Necessary and sufficient conditions for the well r²/(1 + r²)⁴ to bind in two dimensions

In the continuum in two dimensions, H = −∇² − g v(r) (ħ = 1, mass ½), with v(r) = r²/(1 + r²)⁴. For angular momenta m = 1, 2, 4, 5, 6, 7 and 15, bound the coupling at which the first bound state appears.

Bounds and their coefficients are rounded outwards (lower bounds down, sufficient couplings up). The table of lower bounds and the errors come from the printed numbers.

With t = ln r and λ = m, a sector binds exactly when some w(t), which stands for the radial function, has ∫(w′² + λ²w²) dt < g∫q w² dt, where q = r²v. Hölder's inequality and the sharp Sobolev inequality on the line then require g^p I(p) ≥ C(2λ)^(2p−1), with I(p) = ∫q^p dt and C = p^p Γ(p)²/((p − 1)^(p−1) Γ(2p)) (Glaser–Martin–Grosse–Thirring). p = 1 is Bargmann's condition.

I(1) = ∫ r³/(1 + r²)⁴ dr = 1/12 ≈ 0.0833333, so g ≥ 24λ
I(5/4) = ∫ r⁴/(1 + r²)⁵ dr = 3π/256 ≈ 0.0368155, so g ≥ 36.185λ^(6/5)
I(3/2) = ∫ r⁵/(1 + r²)⁶ dr = 1/60 ≈ 0.0166667, so g ≥ 39.139λ^(4/3)
I(2) = ∫ r⁷/(1 + r²)⁸ dr = 1/280 ≈ 0.00357143, so g ≥ 38.643λ^(3/2)
I(3) = ∫ r¹¹/(1 + r²)¹² dr = 1/5544 ≈ 0.000180375, so g ≥ 34.175λ^(5/3)
I(4) = ∫ r¹⁵/(1 + r²)¹⁶ dr = 1/102960 ≈ 9.71251×10⁻⁶, so g ≥ 30.736λ^(7/4)
I(6) = ∫ r²³/(1 + r²)²⁴ dr = 1/32449872 ≈ 3.08168×10⁻⁸, so g ≥ 26.646λ^(11/6)
p → ∞ is Hardy's bound. q peaks at r ≈ 1.00, where dq/dr = −4r³(1 + r)(r − 1)/(1 + r²)⁵ vanishes, and q ≤ 0.0625 gives g ≥ 16λ².

The resulting lower bounds on g are:
m | p = 1 | 5/4 | 3/2 | 2 | 3 | 4 | 6 | ∞
1 | 24.0 | 36.1 | 39.13 | 38.64 | 34.1 | 30.7 | 26.6 | 16.0
2 | 48.0 | 83.1 | 98.6 | 109.2 | 108.4 | 103.3 | 94.9 | 64.0
4 | 96.0 | 190 | 248 | 309 | 344.4 | 347.73 | 338.3 | 256
5 | 120 | 249 | 334 | 432 | 499 | 513.86 | 509.4 | 400
6 | 144 | 310 | 426 | 567 | 677 | 706.9 | 711.6 | 576
7 | 168 | 373 | 524 | 715 | 875 | 925 | 944.01 | 784
15 | 360 | 932 | 1447 | 2244 | 3117 | 3514 | 3817 | 3600

Any trial w gives a sufficient coupling, the left side's integral over the right's. Calogero's has a kink at r = R, and the Sobolev optimizers are smooth.
m = 1: min(r/R, R/r) with R = 1 gives 2/0.041667, or 48.1. √sech(2 ln r) gives (3π/4)/0.0593657, or 39.69.
m = 2: min(r/R, R/r)² with R = 1 gives 4/0.026481, or 152. sech(2 ln r) gives (16/3)/0.0479352, or 111.27.
m = 4: min(r/R, R/r)⁴ with R = 1 gives 8/0.014805, or 541. sech³(4 ln(r)/3) gives (512/35)/0.0420049, or 348.26.
m = 5: min(r/R, R/r)⁵ with R = 1 gives 10/0.012056, or 830. sech³(5 ln(r)/3) gives (128/7)/0.0354760, or 515.44.
m = 6: min(r/R, R/r)⁶ with R = 1 gives 12/0.010151, or 1183. sech⁵(6 ln(r)/5) gives (2048/77)/0.0371941, or 715.1.
m = 7: min(r/R, R/r)⁷ with R = 1 gives 14/0.0087579, or 1599. sech⁵(7 ln(r)/5) gives (1024/33)/0.03286568, or 944.156.
m = 15: min(r/R, R/r)¹⁵ with R = 1 gives 30/0.0041484, or 7232. sech⁸(15 ln(r)/8) gives (196608/2431)/0.0204648, or 3952.

A validated node count gives the true thresholds, and relative errors are measured from the middle of its interval. The table has them for the better upper bound and for the best finite p above. Its last columns share out the latter's loss, unless that is negligible, between the two inequalities, in the true state (uncertified).
m | between | upper bound's error | p | its error | Hölder's share | Sobolev's
1 | 39.478 and 39.479 | 0.54% | 3/2 | 0.88% | 61% | 39%
2 | 110.469 and 110.470 | 0.72% | 2 | 1.1% | 58% | 42%
4 | 348.036 and 348.037 | 0.064% | 4 | 0.088% | 59% | 41%
5 | 514.743 and 514.744 | 0.14% | 4 | 0.17% | 54% | 46%
6 | 713.42 and 713.43 | 0.23% | 6 | 0.26% | 54% | 46%
7 | 944.0978 and 944.0979 | 0.0062% | 6 | 0.0093% | – | –
15 | 3941.2 and 3941.3 | 0.27% | 6 | 3.2% | 52% | 48%

Where the rounded working above lands on a short decimal, the bound is taken one unit further out, to allow for the digits not shown.